Temple and Schur bounds for Fe₄ as a sulfide-bridged cubane

Sites 1, 2, 3 are Fe³⁺ (s = 5/2); site 4 is Fe²⁺ (s = 2). H = Σ J Sᵢ·Sⱼ over 6 bonds (model values, cm⁻¹):
J = 330 on 1–2
J = 300 on 1–3
J = 250 on 1–4, 2–3, 2–4, 3–4
Bound E(S), the lowest energy of total spin S, and find the ground state's spin.

Bounds are rounded outwards (lower ones down, upper ones up), and the squared elements w and the terms of Schur's sum are rounded up. Errors and differences come from the printed numbers.

With S(…) summing spins, H is H₀ = 250 S₂·S₃ + 300 S₁·S(2,3) + 250 S(1,2,3)·S₄ plus V = 30 S₁·S₂. If S(2,3) and S(1,2,3) have spins a and b, H₀ has Kambe's levels ε = −25 a(a+1) + 25 b(b+1) + 125 S(S+1) − 4250. Also 30 S₁·S₂ ≥ −30×(5/2)×(5/2 + 1) = −262.5.

By Weyl, a sector's nth level is at least its nth ε − 262.5; ρ is this bound for n = 2. Its first Kambe state has ⟨H⟩ = η ≥ E, where each bond of V adds J × projection factors × the dot product of the groups it joins. V's squared elements w to other states follow from 6j symbols, and only nonzero ones are listed. Temple gives E ≥ η − Σw/(ρ − η) if η < ρ. The Schur complement gives E ≥ L if L < ρ and Σ w/(ε − 262.5 − L) ≤ η − L.

S = 1/2, 10 multiplets: (a, b) = (5, 5/2) at ε = −4687.5, (4, 3/2) at −4562.5, (4, 5/2) at −4437.5, (3, 3/2) at −4362.5, …
  η = −4687.5 + 30×(1/2)×(−15) = −4912.5, and ρ = −4825.
  To (4, 5/2) at −4437.5: w = 30²×275/144 < 1719
  Temple: E ≥ −4912.5 − 1719/87.5 ≥ −4932.15.
  Schur: L = −4920.31 works, as 1719/220.31 ≤ 7.803 ≤ 7.81.

S = 3/2, 17 multiplets: (a, b) = (5, 5/2) at ε = −4312.5, (4, 3/2) at −4187.5, (5, 7/2) at −4137.5, (3, 1/2) at −4062.5, …
  η = −4312.5 + 30×(1/2)×(−15) = −4537.5, and ρ = −4450.
  To (4, 5/2) at −4062.5: w = 30²×275/144 < 1719
  Temple: E ≥ −4537.5 − 1719/87.5 ≥ −4557.15.
  Schur: L = −4545.31 works, as 1719/220.31 ≤ 7.803 ≤ 7.81.

Diagonalization certifies −4917.8635 ≤ E(1/2) ≤ −4917.8634. Errors from that upper end, relative to η − E ≈ −4912.5 + 4917.8634 = 5.3634, with Schur and Ritz keeping the lowest Kambe states exactly:
  Weyl: ≥ −4950 (599%)
  Temple: ≥ −4932.15 (266%)
  1 to 2 states: ≥ −4920.31 (46%), ≤ −4912.5 (100%)
  3 states: ≥ −4917.927 (1.2%), ≤ −4917.70 (3.0%)
  5 states: ≥ −4917.8649 (0.028%), ≤ −4917.8596 (0.071%)
Second-order perturbation theory, −4912.5 − 1719/250 ≈ −4919.38, is too low by 28% of η − E.

For other spins Weyl gives E(5/2) ≥ −3950 from (5, 5/2), E(7/2) ≥ −3075 from (5, 5/2), E(9/2) ≥ −1950 from (5, 5/2), and no less for the rest. So S = 1/2 is lowest, by between −4545.31 + 4917.8634 = 372.5534 and −4537.5 + 4917.8635 = 380.3635 cm⁻¹.